Four estimates tested against bounds for Rydberg atoms with blockade on a graph of six sites and twelve bonds

The bonds ⟨ij⟩ are 1–2, 1–3, 1–4, 2–3, 2–4, 2–5, 2–6, 3–4, 3–5, 3–6, 4–5, 4–6. Each atom is 0 or 1 (excited, at energy δ), and bonded atoms are never both excited. Each allowed flip has amplitude −g. On which side of the lowest eigenvalue E₀ do the usual estimates from three moments of a state φ fall?
  (a) g = 1; δ = −1; φ is built from a configuration of lowest energy
  (b) g = 2; δ = 0 on sites 1, 5, 6 and −3 elsewhere; φ is built from a configuration of lowest energy
  (c) g = 2; δ = −3; φ is built from a configuration of lowest energy

Bounds are rounded outwards (lower ones down, upper ones up), while estimates and Ritz values are rounded to the nearest. Percentages come from the rounded numbers as printed.

(a) No off-diagonal element is positive, so by Perron–Frobenius some ground state is nonnegative and has every symmetry. Up to the site permutations (1 5 6), (1 5), (2 3) and (2 4), the amplitudes (with their weights) are ψ₁ on 000000 (1), ψ₂ on 100000 (3), ψ₃ on 010000 (3), ψ₄ on 100010 (3), ψ₅ on 100011 (1). The weight w counts the configurations that share an amplitude. H is symmetric for the squared norm Σ wψ², and ⟨H⟩ = Σ wψ(Hψ)/Σ wψ². On the amplitudes, H acts as
  (Hψ)₁ = −3ψ₂ − 3ψ₃
  (Hψ)₂ = −ψ₁ − ψ₂ − 2ψ₄
  (Hψ)₃ = −ψ₁ − ψ₃
  (Hψ)₄ = −2ψ₂ − 2ψ₄ − ψ₅
  (Hψ)₅ = −3ψ₄ − 3ψ₅

φ = (0, 0, 0, 0, 1) has Hφ = (0, 0, 0, −1, −3) and H²φ = (0, 2, 0, 5, 12). Its means of H, H² and H³ are −3, 12, −51, so its energy is η = −3, with variance σ² = 3 and third central moment κ = 3. In the span of φ and Hφ, the Ritz values are η + y ± √(y² + σ²) with y = κ/(2σ²), here −5/2 ± √(1/4 + 3) ≈ −4.303, −0.697, and φ's squared overlap with the lower state is p = [1 + y/√(y² + σ²)]/2 ≈ 0.639.

For any positive ψ, the lowest level is a weighted average of the entry-by-entry ratios Hψ/ψ, as the overlap of ψ with that nonnegative ground state shows. So the least ratio is a lower bound (Barta), while ⟨H⟩ is an upper bound. ψ = (17, 22, 5, 34, 54) gives Hψ = (−81, −107, −22, −166, −264), with ratios of about −4.76, −4.86, −4.4, −4.88, −4.89. The least gives E₀ ≥ −44/9 ≥ −4.8889, and ⟨H⟩ = (−1377 − 7062 − 330 − 16932 − 14256)/(289 + 1452 + 75 + 3468 + 2916) ≤ −4.8728.

Hence −4.8889 ≤ E₀ ≤ −4.8728, a gap of 0.86% of the trial energy's depth below the best unsymmetrized configuration (at −3). Numerically (uncertified) E₀ ≈ −4.8739, so the lower bound has 93% of the slack.

Set against that enclosure, the estimates from φ (with the Ritz values and p unrounded) are
  Weinstein, η − σ: −4.732, above E₀
  Temple, η − σ²/(β − η) with the upper Ritz value for β: −4.303, above E₀
  Davidson, which multiplies the lower Ritz value's gain on η by 2 − p: −4.774, above E₀
  connected moments, η − σ⁴/κ: −6.000, below E₀
Temple's formula has returned the lower Ritz value, an upper bound: it needs a β that is at most the second level. Weinstein's interval η ± σ always holds some level, but here not the lowest.

(b) Now
  (Hψ)₁ = −6ψ₂ − 6ψ₃
  (Hψ)₂ = −2ψ₁ − 4ψ₄
  (Hψ)₃ = −2ψ₁ − 3ψ₃
  (Hψ)₄ = −4ψ₂ − 2ψ₅
  (Hψ)₅ = −6ψ₄

φ = (0, 0, 1, 0, 0) has Hφ = (−6, 0, −3, 0, 0) and H²φ = (18, 12, 21, 0, 0). Its means of H, H² and H³ are −9/3, 63/3, −297/3, so η = −3, with σ² = 12 and κ = 36. The Ritz values are −3/2 ± √(9/4 + 12) ≈ −5.275, 2.275, and p ≈ 0.699.

ψ = (57, 33, 31, 27, 25) gives Hψ = (−384, −222, −207, −182, −162), with ratios of about −6.74, −6.73, −6.68, −6.74, −6.48. The least gives E₀ ≥ −182/27 ≥ −6.7408, and ⟨H⟩ = (−21888 − 21978 − 19251 − 14742 − 4050)/(3249 + 3267 + 2883 + 2187 + 625) ≤ −6.7078.

Hence −6.7408 ≤ E₀ ≤ −6.7078, a gap of 0.89% of the trial energy's depth below the best unsymmetrized configuration (at −3). Numerically E₀ ≈ −6.7083, so the lower bound has 98% of the slack.

Set against that enclosure, the estimates from φ (with the Ritz values and p unrounded) are
  Weinstein: −6.464, above E₀
  Temple: −5.275, above E₀
  Davidson: −5.960, above E₀
  connected moments: −7.000, below E₀

(c) Now
  (Hψ)₁ = −6ψ₂ − 6ψ₃
  (Hψ)₂ = −2ψ₁ − 3ψ₂ − 4ψ₄
  (Hψ)₃ = −2ψ₁ − 3ψ₃
  (Hψ)₄ = −4ψ₂ − 6ψ₄ − 2ψ₅
  (Hψ)₅ = −6ψ₄ − 9ψ₅

φ = (0, 0, 0, 0, 1) has Hφ = (0, 0, 0, −2, −9) and H²φ = (0, 8, 0, 30, 93). Its means of H, H² and H³ are −9, 93, −1017, so η = −9, with σ² = 12 and κ = 36. The Ritz values are −15/2 ± √(9/4 + 12) ≈ −11.275, −3.725, and p ≈ 0.699.

ψ = (9, 15, 2, 29, 57) gives Hψ = (−102, −179, −24, −348, −687), with ratios of about −11.33, −11.93, −12, −12, −12.05. The least gives E₀ ≥ −229/19 ≥ −12.0527, and ⟨H⟩ = (−918 − 8055 − 144 − 30276 − 39159)/(81 + 675 + 12 + 2523 + 3249) = −6546/545 ≤ −12.0110.

Hence −12.0527 ≤ E₀ ≤ −12.0110, a gap of 1.4% of the trial energy's depth below the best unsymmetrized configuration (at −9). Numerically E₀ ≈ −12.0121, so the lower bound has 97% of the slack.

Set against that enclosure, the estimates from φ (with the Ritz values and p unrounded) are
  Weinstein: −12.464, below E₀
  Temple: −11.275, above E₀
  Davidson: −11.960, above E₀
  connected moments: −13.000, below E₀